Orientation of BrBeI in 60 kV/cm

Treat BrBeI as a rigid linear rotor with B = 0.6076 GHz. A static field of 60 kV/cm acts on its dipole of 0.3 D (B3LYP/def2-TZVPPD). The coupling is 0.5034 GHz per D·kV/cm. In units of B, rounded, with constants dropped and nuclear spin ignored,

H = J² − 14.9 cos θ,

where θ is the angle between axis and field. The angular momentum J has projection M = 3 on the field. Bound the lowest energy E in this sector, and its ⟨cos θ⟩. All claims are about this model, not about experiment.

Bounds, including derived ones and the tabulated min U and max U, are rounded outwards (lower ones down, upper ones up). Slacks come from the printed numbers.

Put c = cos θ and write the state's θ dependence as (1 − c²)^(3/2)f(c). Then H takes f to −(1 − c²)f″ + 8cf′ + (12 − 14.9c)f. Dropping the derivatives gives E ≥ −2.90, from c = 1. The field-free state f = 1 has ⟨c⟩ = 0 and ⟨c²⟩ = 1/9, so E ≤ 12.000.

For f = exp(∫W dc) the local energy is

U = 12 − 14.9c + 8cW − (1 − c²)(W′ + W²),

and Barta's inequalities put E between its least and greatest values on [−1, 1]. The least is concave in W, so finding a good polynomial W is a convex problem.

W = 1.6 gives U = 9.44 − 2.1c + 2.56c², with minimum 9.009 at c = 0.41.

W = 1.7254 − 0.213c gives U ≈ 9.23599 − 0.36178c + 1.01464c² − 0.73502c³ + 0.04537c⁴, with minima 9.1976 at c = 0.24 and 9.1992 at c = 1.

W = 1.75024 − 0.295c + 0.067c² gives U ≈ 9.23166 + 0.000562c + 0.086783c² − 0.323112c³ + 0.317068c⁴ − 0.03953c⁵ + 0.004489c⁶, with minima 9.23166 at c = −0.003 and 9.23158 at c = 0.57.

In the table, Ritz's upper bound uses a polynomial f of one degree more than W. Degree 25 gives E ≤ 9.23463247, which is 2.77 below the field-free state's energy. Slack is the distance from min U up to that bound, relative to 2.77. The moments are those of the dual optimum, an uncertified distribution on the lowest points of U.

degree of W | min U | slack | max U | Ritz | ⟨c⟩ | ⟨c²⟩ | time
0 | 9.00 | 8.5% | 14.1 | 9.63 | 0.355 | 0.126 | 30 ms
1 | 9.197 | 1.4% | 11.4 | 9.262 | 0.342 | 0.184 | 60 ms
2 | 9.2315 | 0.11% | 10.01 | 9.23551 | 0.339 | 0.193 | 70 ms
3 | 9.23394 | 0.025% | 9.61 | 9.234648 | 0.338 | 0.193 | 100 ms
5 | 9.234611 | 0.00078% | 9.296 | 9.23463248 | 0.338 | 0.194 | 200 ms
7 | 9.23463168 | 2.9×10⁻⁵% | 9.2434 | 9.23463247 | 0.338 | 0.194 | 200 ms

The state of degree 25 has ⟨c⟩ = 0.338 and ⟨c²⟩ = 0.194. Altogether 9.23463168 ≤ E ≤ 9.23463247, or about 5.611 GHz for BrBeI. Barta's lower bound is closer than Ritz's upper one at degree 0. The constant W = 14.9/8 would make U flat, and the bound exact, if the cos²θ coupling were W² ≈ 3.47 in place of 0.

E is concave in the coupling x = 14.9 of cos θ, with slope −⟨cos θ⟩. Lower bounds on either side (each from its own W), with the Ritz bound at x (rounded up), therefore enclose the slope. W of degree 0 gives E ≥ 10.01 at x = 11.9 and E ≥ 7.88 at 17.9, so (10.01 − 9.24)/3 ≤ ⟨cos θ⟩ ≤ (9.24 − 7.88)/3, or 0.25 ≤ ⟨cos θ⟩ ≤ 0.46. W of degree 1 gives E ≥ 10.14 at x = 11.9 and E ≥ 8.1 at 17.9, so (10.14 − 9.24)/3 ≤ ⟨cos θ⟩ ≤ (9.24 − 8.1)/3, or 0.300 ≤ ⟨cos θ⟩ ≤ 0.380. W of degree 7 gives E ≥ 9.2380123 at x = 14.89 and E ≥ 9.2312494 at 14.91, so (9.2380123 − 9.2346325)/0.01 ≤ ⟨cos θ⟩ ≤ (9.2346325 − 9.2312494)/0.01, or 0.33798 ≤ ⟨cos θ⟩ ≤ 0.33831. The mean dipole of BrBeI along the field is between 0.101394 and 0.101493 D.

Gaps and ratios use the printed bounds unless stated. Intermediate decimals and uncertified values are each rounded from full precision. The final lower bound is the table's at degree 7.